A three-state model of the N2–C3 spin correlation in 1,2,4-triazine, bounded by hand

1,2,4-Triazine, C₃H₃N₃, is the planar ring N–N–CH–N–CH–CH, numbered 1 to 6 in that order. The ring atoms lie on a circle in the yz plane, with z pointing from its centre to N1 and numbers increasing from +z towards +y, and outside bonds are radial. It has N1–N2 = 1.33, N2–C3 = 1.33, C3–N4 = 1.33, N4–C5 = 1.32, C5–C6 = 1.41, C6–N1 = 1.33 and C–H = 1.09 Å. Take the Coulomb Hamiltonian Ĥ of 6 π electrons (36 more are frozen) in 6 orbitals: π₁² π₂² π₃² of Hartree–Fock (RHF) in cc-pVDZ, and the 3 virtual π combinations closest to the STO-3G space. A is the N2–C3 spin correlation, the scalar product of the π spins on the two atoms. Atomic orbitals are the valence STO-3G functions, projected on the active orbitals and Löwdin-orthogonalized.

Keep only the RHF determinant Φ and the normalized parts π₂ π₃ → π₄ π₅ of ĤΦ and π₂ → π₅ of AΦ. In that order, rounding defines a finite model. With rows separated by semicolons, the energy above Φ's, in 0.01 Eh, is
H = [0, 11, 0; 11, 79, 1; 0, 1, 43],
and A = −0.18531 + 0.001B, with
B = [0, 36, 105; 36, 95, −62; 105, −62, 33].
Enclose ⟨B⟩ in the lowest eigenvector ψ of H, whose eigenvalue is E₀. Bounds are rounded outwards.

The bounds on s² and 2sΔ, and the second proof's energy U, are rounded up before they are used. Widths and the percentage come from the printed numbers.

Without its first row and column, H has Gershgorin discs that start at 79 − 1 = 78 and 43 − 1 = 42. By interlacing, its second eigenvalue is at least β = 42. The discs of B give −141 ≤ B ≤ 200. A trial vector with mean energy U and variance σ² is within an angle of ψ whose sine s obeys s² ≤ σ²/(σ² + (β − U)²). If B has mean b and variance Δ² in it, splitting ψ along and across it gives b − 2sΔ − s²(b + 141) ≤ ⟨B⟩ ≤ b + 2sΔ + s²(200 − b).

Φ itself has U = b = 0, σ² = 11² = 121 and Δ² = 36² + 105² = 12321. So s² ≤ 121/(121 + 42²) ≈ 0.0642, 2sΔ ≤ 56.3, and ⟨B⟩ lies in [−66, 70].

First-order perturbation theory gives (1, −11/79, 0/43), and 20 times that rounds to v = (20, −3, 0). Then v·v = 409, Hv = (−33, −17, −3) and Bv = (−108, 435, 2286), so U = −609/409 ≈ −1.48900, σ² = 1387/409 − U² ≈ 1.1741, b = −3465/409 ≈ −8.472 and Δ² = 5426685/409 − b² ≈ 13200. So s² ≤ 1.1741/(1.1741 + 43.489²) ≈ 0.000621, 2sΔ ≤ 5.73, and ⟨B⟩ lies in [−15, −2].

Correcting each entry but the first by its residual over H_ii − U gives (20, −3 + 21.5/80.5, 3/44.5), and 5 times that rounds to v = (100, −14, 0). Then v·v = 10196, Hv = (−154, −6, −14) and Bv = (−504, 2270, 11368), so U = −15316/10196 ≈ −1.5021577, σ² = 23948/10196 − U² ≈ 0.092286, b = −82180/10196 ≈ −8.060 and Δ² = 134638340/10196 − b² ≈ 13140. So s² ≤ 0.092286/(0.092286 + 43.502²) ≈ 4.88×10⁻⁵, 2sΔ ≤ 1.61, and ⟨B⟩ lies in [−9.7, −6.4].

Correcting each entry but the first by its residual over H_ii − U gives (100, −14 + 27/80.5, 14/44.5), and 5 times that rounds to v = (500, −68, 2). Then v·v = 254628, Hv = (−748, 130, 18) and Bv = (−2238, 11416, 56782), so U = −382804/254628 ≈ −1.50338533, σ² = 576728/254628 − U² ≈ 0.0048152, b = −1781724/254628 ≈ −6.997 and Δ² = 3359529224/254628 − b² ≈ 13140. So s² ≤ 0.0048152/(0.0048152 + 43.503²) ≈ 2.55×10⁻⁶, 2sΔ ≤ 0.367, and ⟨B⟩ lies in [−7.37, −6.62].

A second proof needs no gap. If H + λB − L is positive, its mean in ψ gives λ⟨B⟩ ≥ L − E₀ ≥ L − U, with U = −1.50338 from the last v. Each L is just under the lowest eigenvalue of H + λB, found numerically, at the best of 12 round λ of each sign. For λ = 0.001 and L = −1.51099 that matrix is [1.51099, 11.036, 0.105; 11.036, 80.60599, 0.938; 0.105, 0.938, 44.54399]. Eliminating from the last row up, exactly but shown rounded, leaves [1.510742, 11.033789; 11.033789, 80.586238], and finally 1.510742 − 11.033789²/80.586238 ≈ 7×10⁻⁶. All pivots are positive, so ⟨B⟩ ≥ (−1.51099 + 1.50338)/0.001 = −7.61.

For λ = −0.001 and L = −1.49652 that matrix is [1.49652, 10.964, −0.105; 10.964, 80.40152, 1.062; −0.105, 1.062, 44.46352]. Eliminating from the last row up, exactly but shown rounded, leaves [1.496272, 10.966508; 10.966508, 80.376154], and finally 1.496272 − 10.966508²/80.376154 ≈ 4×10⁻⁶. All pivots are positive, so ⟨B⟩ ≤ (−1.49652 + 1.50338)/(−0.001) = −6.86.

The two intervals are about equally wide. Together they put ⟨B⟩ in [−7.37, −6.86], and this model's ⟨A⟩ in [−0.19268, −0.19217]. Diagonalization (uncertified) gives E₀ = −1.50346, a second eigenvalue of 43.0 against β = 42, and ⟨B⟩ = −7.234, of whose size the width is 7.1%. With all ¹A′ states of these orbitals, ⟨A⟩ would be −0.2838; the bounds cover neither the truncation nor the rounding.